The ²Q terms of g¹³ with Coulomb repulsion on a sphere: a test of Hund's first rule by pair counting

13 electrons occupy the 18 states of one l = 4 shell, without spin–orbit coupling. With n_λ the number of pairs of orbital angular momentum λ,
H = 100 n₀ + 17 n₁ + 20 n₂ − 7 n₃ − n₄ − 17 n₅ − 6 n₆ − 18 n₇ + 20 n₈,
scaled and rounded from Coulomb repulsion on a sphere's surface, less its monopole part. Bound E, the lowest of the five ²Q terms, and compare it with the term that Hund's rules pick.

Bounds are rounded outwards (lower ones down, upper ones up), the certificate's collected terms down, and the distance to Hund's term up. Gaps and percentages come from the printed numbers.

Hund's term ⁶N occurs once and contains the determinant with m = 4, …, −4 up and m = 4, 3, 2, 1 down. That has n₀ = 4/9, n₁ = 13/3, n₂ = 20/9, n₃ ≈ 10.62, n₄ = 4, n₅ ≈ 17.57, n₆ = 52/9, n₇ ≈ 25.48 and n₈ = 68/9, so, from the unrounded numbers, E(⁶N) ≈ −556.65.

Minimizing ⟨H⟩ over mean n_λ ≥ 0, under conditions that every state obeys, bounds E from below. Of the 78 pairs, spin 1/2 makes Y = n₁ + n₃ + n₅ + n₇ = S(S + 1)/2 + 3·13·11/8 = 54 triplets. L = 12 fixes X = 2 n₁ + 6 n₂ + 12 n₃ + 20 n₄ + 30 n₅ + 42 n₆ + 56 n₇ + 72 n₈ at 156 + 13·11·20 = 3016. So E ≥ −1077.0, at n₅ = 508/13, n₆ = 24 and n₇ = 194/13. The squares of the charge and spin multipoles of rank k ≤ 8 can't be negative: G_k = 13 + 2 Σ R_k n_λ ≥ 0 and G′_k = 39 + 2 (Σ_(λ odd) − 3 Σ_(λ even)) R_k n_λ ≥ 0, with the 6j symbol R_k = 9(−1)^λ{4 4 λ; 4 4 k}. The five holes form pairs too. In a channel of w = 2λ + 1 (singlet) or 3(2λ + 1) (triplet) states, reordering the operators counts h_λ = n_λ + w(1 − 2·13/18) ≥ 0 of them, so n₀ ≥ 4/9, n₁ ≥ 4, n₂ ≥ 20/9, n₃ ≥ 28/3, n₄ ≥ 4, n₅ ≥ 44/3, n₆ ≥ 52/9, n₇ ≥ 20 and n₈ ≥ 68/9. With v particles unpaired (the seniority), the quasi-spin Casimir gives n₀ = (13 − v)(7 − v)/36. Only v = 5 occurs here, so n₀ = 4/9.

Each step imposes the violated condition that raises the bound most. Only the closest runners-up are named, and bounds come from the unrounded minima.
1. G₂ = 13 + (1540 n₀ + 1309 n₁ + 883 n₂ + 334 n₃ − 230 n₄ − 665 n₅ − 791 n₆ − 392 n₇ + 784 n₈)/770 is −53 there. Imposing G₂ ≥ 0 gives E ≥ −717.4, at n₃ ≈ 16.54, n₄ ≈ 19.39, n₇ ≈ 37.46 and n₈ ≈ 4.61. In its place, n₈ ≥ 68/9 would give −871.8, n₁ ≥ 4 would give −945.3 and G′₆ (which was −26) would give −958.7.
2. G₄ = 13 + (2002 n₀ + 1001 n₁ − 299 n₂ − 949 n₃ − 467 n₄ + 581 n₅ + 721 n₆ − 784 n₇ + 196 n₈)/1001 is −40.2 there. Imposing G₄ ≥ 0 gives E ≥ −570.7, at n₁ ≈ 8.92, n₃ ≈ 14.17, n₆ ≈ 21.03, n₇ ≈ 30.91 and n₈ ≈ 2.97. In its place, n₅ ≥ 44/3 would give −611.0, G′₇ (which was −24) would give −657.7 and n₈ ≥ 68/9 would give −660.4.
3. Imposing n₀ ≥ 4/9 gives E ≥ −543.3, at n₀ = 4/9, n₁ ≈ 8.53, n₃ ≈ 14.09, n₆ ≈ 20.78, n₇ ≈ 31.38 and n₈ ≈ 2.77. In its place, n₅ ≥ 44/3 would give −553.3.
4. Imposing n₅ ≥ 44/3 gives E ≥ −525.9, at n₀ = 4/9, n₁ ≈ 0.360, n₃ ≈ 21.02, n₅ = 44/3, n₆ ≈ 12.61, n₇ ≈ 17.95 and n₈ ≈ 10.94. In its place, G₃ (which was −30) would give −531.7.
5. Imposing n₂ ≥ 20/9 gives E ≥ −522.4, at n₀ = 4/9, n₁ ≈ 0.909, n₂ = 20/9, n₃ ≈ 17.59, n₅ = 44/3, n₆ ≈ 11.76, n₇ ≈ 20.83 and n₈ ≈ 9.57. In its place, n₁ ≥ 4 would give −524.2.
6. Imposing n₁ ≥ 4 gives E ≥ −520.9, at n₀ = 4/9, n₁ = 4, n₂ = 20/9, n₃ ≈ 9.23, n₄ ≈ 6.62, n₅ = 44/3, n₆ ≈ 6.99, n₇ ≈ 26.10 and n₈ ≈ 7.73. In its place, n₄ ≥ 4 would give −521.5.
7. Imposing n₃ ≥ 28/3 gives E ≥ −520.3, at n₀ = 4/9, n₁ = 4, n₂ = 20/9, n₃ = 28/3, n₄ = 425/66, n₅ = 44/3, n₆ ≈ 7.15, n₇ = 26 and n₈ = 697/90.
Now all 25 hold. For a certificate, subtract the conditions with rounded multipliers, collect terms, and give all 78 pairs the lowest coefficient:
H ≥ H − 10.8 G₂ − 78.78 h₀ − 8.218 h₅ − 7.215 h₂ − 18.18 h₁ − 6.554 h₃ + 19.42 (Y − 54) − 0.1304 (X − 3016)
≥ −490.326 − 0.380 n₀ − 0.381 n₁ − 0.383 n₂ − 0.384 n₃ − 0.383 n₄ − 0.383 n₅ − 0.383 n₆ − 0.385 n₇ − 0.386 n₈
≥ −490.326 − 78·0.386 ≥ −520.5. The unrounded certificate, which isn't printed, proves the stronger −520.3.

The best ²Q vector in 16 determinants, with n_λ ≈ 0.44, 4.02, 2.50, 9.62, 5.03, 15.88, 7.46, 24.47, 8.56, gives E ≤ −493.5. Its excess of 27.0 over −520.5 comes from the certificate's terms (multiplier times value in the unrounded state), led by 10.8·1.14 for G₂ (46%), 8.218·1.22 for h₅ (37%), 7.215·0.274 for h₂ (7%) and 6.554·0.290 for h₃ (7%). The linear program (5 ms) leaves a gap of 42% of 63.2, that vector's distance to ⁶N. For O cubic in the fermion operators, O†O + OO† ≥ 0 has no three-body part. These T1 and T2 conditions (0.2 s) raise the bound to −502.1 (gap 14%).
So 54.5 ≤ E − E(⁶N) ≤ 63.2, with the lower bound from the run with T1 and T2, whose own certificate isn't printed. The ²Q terms obey Hund's first rule, as is proved from step 3 on.

Lower and upper bounds on the lowest term of each of these types, measured from ⁶N:
term | how many | linear program | + T1, T2 | at most
²L | 13 | 40.3 | 51.4 | 69.6
²M | 10 | 38.6 | 50.5 | 72.1
²N | 9 | 36.7 | 51.4 | 70.4
²O | 6 | 35.3 | 52.8 | 75.6
²Q | 5 | 36.3 | 54.5 | 63.2
²R | 3 | 39.7 | 57.5 | 68.7
²T | 2 | 48.4 | 65.0 | 83.4
²U | 1 | 64.0 | 82.3 | 88.5
²V | 1 | 83.0 | 100.9 | 102.8